Slowest relaxation of exchange of quanta between equally spaced levels

N particles react by
A + C ⇌ 2B, k = 1 forward, 9 back
A + D ⇌ B + C, k = 2 forward, 4 back
B + D ⇌ 2C, k = 18 forward, 4 back
at rates k·nn′/N, or k·n(n − 1)/N for like reactants. Bound the master equation's least nonzero decay rate Δ, over all compositions, as N → ∞.

All bounds are rounded outwards (lower ones down, upper ones up).

Write dp/dt = −Hp/N. Detailed balance holds at A:B:C:D = 3:1:3:2, so H is similar to a sum of positive terms hᵢⱼ, one for each pair of particles. It conserves n(B) + 2n(C) + 3n(D). Two particles: H = [[1,−18], [−1,18]] on AC,BB; H = [[2,−4], [−2,4]] on AD,BC; H = [[18,−8], [−18,8]] on BD,CC; and H = 0 on any other pair. So a pair term has norm 26.

Upper bounds. The fractions obey a′ = −ac − 2ad + 9b² + 4bc, b′ = 2ac + 2ad − 18b² − 4bc − 18bd + 4c², c′ = −ac + 2ad + 9b² − 4bc + 36bd − 8c², d′ = −2ad + 4bc − 18bd + 4c². Near an equilibrium, linear observables are eigenfunctions up to an error of order 1/√N, so each nonzero eigenvalue x of the linearized dynamics is at least Δ. Among the species present, its matrix is minus the Jacobian. For absent species it is instead minus the rate matrix of one such particle in that background, which counts as lost when a reaction leaves two of them. A search for equilibria with low x gave these examples. By composition A:B:C:D,
1:0:0:0 has [[0,0,0,0], [0,0,0,0], [0,0,1,0], [0,0,0,2]], x²(x − 1)(x − 2) = 0, so Δ ≤ 1.
0:0:0:1 has [[2,0,0,0], [0,18,0,0], [0,0,0,0], [0,0,0,0]], x²(x − 2)(x − 18) = 0, so Δ ≤ 2.
1:2:36:144 has [[324,−180,−7,2], [−360,2808,−282,34], [−252,−5076,585,−74], [288,2448,−296,38]]/183, x²(33489x² − 687165x + 1279550) = 0, so Δ ≤ 2.072.
3:1:3:2 has [[7,−30,−1,6], [−10,84,−26,12], [−1,−78,55,−42], [4,24,−28,24]]/9, x²(27x² − 510x + 1760) = 0, so Δ ≤ (85 − √1945)/9 ≤ 4.545.
3:2:12:16 has [[44,−84,−5,6], [−56,408,−94,30], [−20,−564,203,−78], [32,240,−104,42]]/33, x²(363x² − 7667x + 21298) = 0, so Δ ≤ 3.291.

Lower bounds. H² sums products of pair terms that coincide (≥ 0), share one particle (T) or are disjoint (R ≥ 0). If T + tR ≥ κH for n particles and some fixed t, averaging over the n-subsets of N particles gives T + tR(n − 3)/(N − 3) ≥ κH(N − 2)/(n − 2). For large N the left side is at most H², so Δ ≥ κ/(n − 2). For n = 3, κ is the least generalized eigenvalue away from the zero mode. On the classes of connected states on which H acts:
AAC,ABB: H = [[2,−18], [−2,18]], T = [[2,−18], [−2,18]], κ = 1
AAD,ABC,BBB: H = [[4,−4,0], [−4,5,−54], [0,−1,54]], T = [[8,−12,216], [−12,52,−2160], [4,−40,1944]], κ² − 38κ + 68 = 0, κ = 19 − √293
ABD,ACC,BBC: H = [[20,−8,−8], [−18,10,−18], [−2,−2,26]], T = [[80,−16,−176], [−36,34,−162], [−44,−18,338]], 7κ² − 113κ + 268 = 0, κ = (113 − 9√65)/14
ACD,BBD,BCC: H = [[3,−18,−8], [−1,54,−8], [−2,−36,16]], T = [[12,−396,40], [−22,1944,−344], [10,−1548,304]], 2κ² − 79κ + 203 = 0, κ = (79 − 9√57)/4
ADD,BCD,CCC: H = [[4,−4,0], [−4,22,−24], [0,−18,24]], T = [[8,−80,96], [−80,440,−480], [72,−360,384]], (κ + 2)(κ − 20) = 0, κ = −2
BDD,CCD: H = [[36,−8], [−36,8]], T = [[648,−144], [−648,144]], κ = 18
That proves nothing.
For n = 4, t = 1, κ is the least generalized eigenvalue away from the zero mode. On the worst classes of connected states on which H acts:
AAAC,AABB: H = [[3,−18], [−3,18]], T + R = [[6,−36], [−6,36]], κ = 2
AAAD,AABC,ABBB: H = [[6,−4,0], [−6,6,−54], [0,−2,54]], T + R = [[24,−24,216], [−36,106,−2214], [12,−82,1998]], κ² − 41κ + 140 = 0, κ = (41 − √1121)/2
AABD,AACC,ABBC,BBBB: H = [[22,−8,−8,0], [−18,12,−18,0], [−4,−4,27,−108], [0,0,−1,108]], T + R = [[168,−32,−200,864], [−72,76,−216,1944], [−100,−48,532,−12528], [4,4,−116,9720]], 15κ³ − 1667κ² + 29448κ − 115328 = 0, κ = 5.605
AACD,ABBD,ABCC,BBBC: H = [[6,−18,−8,0], [−2,56,−8,−12], [−4,−36,18,−54], [0,−2,−2,66]], T + R = [[42,−486,0,648], [−54,2194,−344,−960], [0,−1548,458,−3078], [12,−160,−114,3390]], 91κ³ − 8768κ² + 228681κ − 977316 = 0, κ = 5.286
AADD,ABCD,ACCC,BBBD,BBCC: H = [[8,−4,0,0,0], [−8,25,−24,−54,−16], [0,−18,27,0,−18], [0,−1,0,108,−8], [0,−2,−3,−54,42]], T + R = [[48,−108,96,216,64], [−216,652,−576,−5292,−112], [144,−432,534,1944,−612], [8,−98,48,9720,−976], [16,−14,−102,−6588,1636]], 81κ⁴ − 11528κ³ + 429828κ² − 5059304κ + 6770672 = 0, κ = 1.529
ABDD,ACCD,BBCD,BCCC: H = [[40,−8,−8,0], [−36,12,−18,−12], [−4,−2,62,−24], [0,−2,−36,36]], T + R = [[960,−192,−624,288], [−864,234,−270,−72], [−312,−30,3450,−1704], [216,−12,−2556,1488]], 31κ³ − 2847κ² + 66672κ − 406296 = 0, κ = 9.659
ACDD,BBDD,BCCD,CCCC: H = [[5,−18,−8,0], [−1,90,−8,0], [−4,−72,34,−48], [0,0,−18,48]], T + R = [[32,−792,−120,384], [−44,6480,−776,384], [−60,−6984,1904,−2688], [72,1296,−1008,1920]], (κ − 40)(3κ² − 234κ + 334) = 0, κ = 1.454
ADDD,BCDD,CCCD: H = [[6,−4,0], [−6,40,−24], [0,−36,24]], T + R = [[24,−160,96], [−240,1528,−912], [216,−1368,816]], κ² − 38κ − 8 = 0, κ = 19 − 3√41
That proves nothing.

Lower bounds on Δ as n grows. Knabe's version uses only the n-particle gap ε and the pair term's norm, and the other columns are κ/(n − 2):
n | largest matrix | gap ε of H ≥ | Knabe (ε − 26)/(n − 2) | t = 0 | t = 1 | t = 100 | seconds
3 | 3 | 6 | none | fails (≈ −2.0) | fails (≈ −2.0) | fails (≈ −2.0) | 0.02
4 | 5 | 7.269 | none | fails (≈ −0.10) | fails (≈ −0.10) | fails (≈ −0.10) | 0.02
5 | 6 | 8.875 | none | 0.568 | 0.568 | 0.568 | 0.09
7 | 10 | 12.45 | none | 1 | 1 | 1 | 0.1
10 | 18 | 18.15 | none | 1 | 1 | 1 | 0.2
15 | 36 | 27.67 | 0.128 | 1 | 1 | 1 | 0.6
25 | 91 | 42 | 16/23 | 1 | 1 | 1 | 7

So Δ = 1 exactly. A worst state (uncertified) at n = 25, t = 100 has mean composition 94:4:2:≈0%, against 100:0:0:0% for the best equilibrium above.